Building a superpotential for a charge screened by a Gaussian cloud, one function at a time

In the continuum in three dimensions, H = −½∇² + V(r) in atomic units, with V(r) = −erfc(0.5r)/r. Bound the lowest level E with ℓ = 0 by factorizing H. Errors are relative to the binding energy.

Bounds are rounded outwards (lower ones down, upper ones up). Errors come from the printed numbers, unless stated otherwise.

For ℓ = 0 and any φ(r), let A = d/dr − 1/r + φ. On reduced radial functions H = ½A†A + L, where L = V + ½(φ′ + 2φ/r − φ²), so E ≥ inf L (Barta), as A†A ≥ 0. If the solution of Au = 0 has a finite norm and energy, it gives the upper bound ⟨L⟩. Maximizing inf L is a convex problem. Of 27 candidate terms, each step adds the one that does best and can be rounded and proved in interval arithmetic, with near ties going to the shorter formula. A few of the others, picked by rank, are compared with it, using unrounded and uncertified optima. The tables give each step's bounds, L at a few radii, and the time to round and prove the lower bound. Errors are measured from the middle of the node count's interval.

1. Alone, 1/(5 + r) leaves an error of 28%. Using e^(−0.2r) instead would make it 1.7 times as large. With φ = 5.4/(5 + r), L = 5.4/(r(5 + r)) − 17.28/(5 + r)² − erfc(0.5r)/r ≥ −0.0655, tightest at r ≈ 0.72 and 4.5. Here u = r (5 + r)^(−5.4).
2. Adding r e^(−r) removes 69% of the error. That gain would be 68% as large with r/(1 + r²), 5.8% with 1/(0.5 + r) and under 1% with 1/r. With φ = 5/(5 + r) + 0.16r e^(−r), L = 5/(r(5 + r)) − 15/(5 + r)² + 0.24e^(−r) − 0.08r e^(−r) − 0.8r e^(−r)/(5 + r) − 0.0128r²e^(−2r) − erfc(0.5r)/r ≥ −0.0556, tightest at r ≈ 0.87 and 4.1. Here u = r (5 + r)⁻⁵ exp(0.16e^(−r) + 0.16r e^(−r)).
3. Adding 1/r removes 27% of the error. That gain would be 94% as large with r/(1 + r²), 36% with r e^(−4r²) and 25% with a constant. With φ = 4.9/(5 + r) + 0.21r e^(−r) + 0.002/r, L = 0.000998/r² + 4.8902/(r(5 + r)) − 14.455/(5 + r)² + 0.31458e^(−r) − 0.105r e^(−r) − 1.029r e^(−r)/(5 + r) − 0.02205r²e^(−2r) − erfc(0.5r)/r ≥ −0.0544, tightest at r ≈ 1.1 and 3.8.
4. Adding r e^(−r²) removes 39% of the error. That gain would be 59% as large with r e^(−2r). With φ = 4.77/(5 + r) + 0.26r e^(−r) + 0.0094/r − 0.0168r e^(−r²), φ′ = −4.77/(5 + r)² + 0.26(1 − r)e^(−r) − 0.0094/r² + 0.0168(2r² − 1)e^(−r²) and L ≥ −0.0531, tightest at r ≈ 0.25, 0.95 and 3.2.

A validated node count gives −0.051073 < E < −0.051072.
step | lower | error | upper | error | L(0.2) | L(0.84) | L(1.9) | L(3.8) | L(9) | time
1 | −0.0655 | 28% | −0.05083 | 0.47% | 0.1156 | −0.0637 | −0.0453 | −0.0636 | −0.0453 | 10 ms
2 | −0.0556 | 8.9% | −0.05096 | 0.22% | −0.0269 | −0.0551 | −0.0488 | −0.0553 | −0.0370 | 30 ms
3 | −0.0544 | 6.5% | −0.05091 | 0.32% | −0.0378 | −0.0524 | −0.0515 | −0.0542 | −0.0351 | 70 ms
4 | −0.0531 | 4.0% | −0.05082 | 0.49% | −0.0511 | −0.0529 | −0.0528 | −0.0526 | −0.0328 | 0.1 s

Refitting without one term multiplies the final unrounded error by 60 (1/(5 + r)), 7.0 (r e^(−r)), 2.3 (1/r) and 1.6 (r e^(−r²)). At step 3 the dual optimum (uncertified), the lowest-energy distribution that these terms can't rule out, puts probabilities 0.0071, 0.7887 and 0.2042 at r ≈ 0.09340, 1.077 and 3.859. Its ⟨r⟩ ≈ 1.64 and ⟨V⟩ ≈ −0.399 compare with the true 2.27 and −0.347.